Bound states of a waveguide junction with four leads

· ← A · · · ·
· · B · C · ·
· D E F G H →
· I J K · L ·
← M · · · N →

The lettered columns are 1, 1, 2, 3 and 2 wide, and the rows, from the top, 1, 3, 2, 2 and 1 high. Each arrow continues its row or column to infinity. With hard walls, bound the eigenvalues λₙ of −∇² below the continuum.

Bounds are rounded outwards (lower ones down, upper ones up). Gaps and binding energies come from the printed numbers.

The leads are 1 and 2 wide, so the continuum's edge is π²/4 = 2.467401. Hersch's method gives each shared border its own number p, and adds p∫ψ² over that border to the energy on one side and −p∫ψ² on the other, which changes nothing in total. Each piece then separates into intervals with these Robin coefficients at their ends (∞ at walls), and λ₁ is at least the lowest piece's level. The table gives each interval's two coefficients and its ground state, with rounded constants and coordinates measured within the piece, and adds up the exact levels, each rounded down.

piece | x ends: ground state | y ends: ground state | level ≥
A | (2.98, ∞): sin(2.45(1−x)) | (−2.28, ∞): sinh(2.23(1−y)) | 6.016 − 4.963 = 1.053
B | (∞, ∞): sin(πx) | (−2.97, 2.28): cosh(2.97(3−y) + 1.0) | 9.869 − 8.821 = 1.048
C | (∞, ∞): sin(πx/3) | (−0.41, ∞): sinh(0.283(3−y)) | 1.096 − 0.081 = 1.015
D | (∞, −0.89): sin(0.568x) | (0.1, ∞): sin(0.844(2−y)) | 0.322 + 0.712 = 1.034
E | (0.89, −0.06): cos(0.776x − 0.85) | (−0.04, 2.97): sin(0.647(2−y) + 0.21) | 0.602 + 0.418 = 1.020
F | (0.06, 0.15): cos(0.316x − 0.19) | (0.34, ∞): sin(0.956(2−y)) | 0.099 + 0.914 = 1.013
G | (−0.15, 0.65): sin(0.214(3−x) + 0.32) | (∞, 0.41): sin(0.983y) | 0.045 + 0.966 = 1.011
H | (−0.65, 1.2): sinh(0.615(2−x) + 0.57) | (1.2, ∞): sin(1.18(2−y)) | −0.379 + 1.396 = 1.017
I | (∞, −0.76): sin(0.828x) | (2.28, −0.1): sin(0.576y + 0.25) | 0.686 + 0.331 = 1.017
J | (0.76, −0.19): cos(0.597x − 0.91) | (∞, 0.04): sin(0.810y) | 0.356 + 0.656 = 1.012
K | (0.19, ∞): sin(0.891(2−x)) | (∞, −0.34): sin(0.475y) | 0.792 + 0.225 = 1.017
L | (∞, ∞): sin(πx/2) | (1.26, −1.2): sinh(1.20y + 1.9) | 2.467 − 1.439 = 1.028
M | (2.98, ∞): sin(2.45(1−x)) | (∞, −2.28): sinh(2.23y) | 6.016 − 4.963 = 1.053
N | (∞, 2.98): sin(1.36x) | (∞, −1.26): sinh(0.907y) | 1.841 − 0.822 = 1.019

The leads at A, M and N, with p = −2.98, have π² − 2.98² ≥ 0.989 and the lead at H, with p = −1.2, has π²/4 − 1.2² ≥ 1.027. So λ₁ ≥ 0.989.

Cutting off a lead 1.5 widths down with a Robin wall of coefficient κ leaves a tail that costs at least its threshold minus κ². So λₙ is at least the smaller of that and the cut region's n-th level, which finite elements bound by Lehmann–Goerisch. The same functions, with tails that decay at the rate κ, give upper bounds. Binding is the edge minus the upper bound.

n | widest lead's κ | lower | upper | binding/edge | gap/binding
1 | 1.155 | 1.13185 | 1.13188 | 54.1% | 0.0022%
2 | 1.069 | 1.32375 | 1.32376 | 46.4% | 0.00087%
3 | 0.6833 | 2.00032 | 2.00039 | 18.9% | 0.015%
4 | 0.3302 | 2.35829 | 2.35833 | 4.42% | 0.037%

Neumann cuts at the arrows' tails (Robin ones in narrower leads) leave level 5 at or above 2.744, so exactly four levels lie below the edge. The maps give the trial probabilities in percent (uncertified), with the sign of ψ, or ± where both signs matter.

n = 1, with under 1% in the leads:
 · <1  ·  ·  ·
 · <1  ·  4  ·
 4 17 29  7 <1
 3 15 21  · <1
<1  ·  ·  · <1

n = 2, with under 1% in the leads:
  ·  <1   ·   ·   ·
  ·  <1   · +45   ·
 −1  −3  ±2 +39  +3
 −1  −3  −3   ·  <1
 <1   ·   ·   ·  <1

n = 3, with 11% in the leads:
  ·  <1   ·   ·   ·
  ·  <1   · −13   ·
 <1  <1  <1  +7 +54
 <1  <1  <1   · +15
 <1   ·   ·   ·  <1

n = 4, with 3% in the leads:
  ·  <1   ·   ·   ·
  ·  <1   · +39   ·
 +1  +2 −15 −27  +3
 +2  +5  ±1   ·  +2
 <1   ·   ·   ·  <1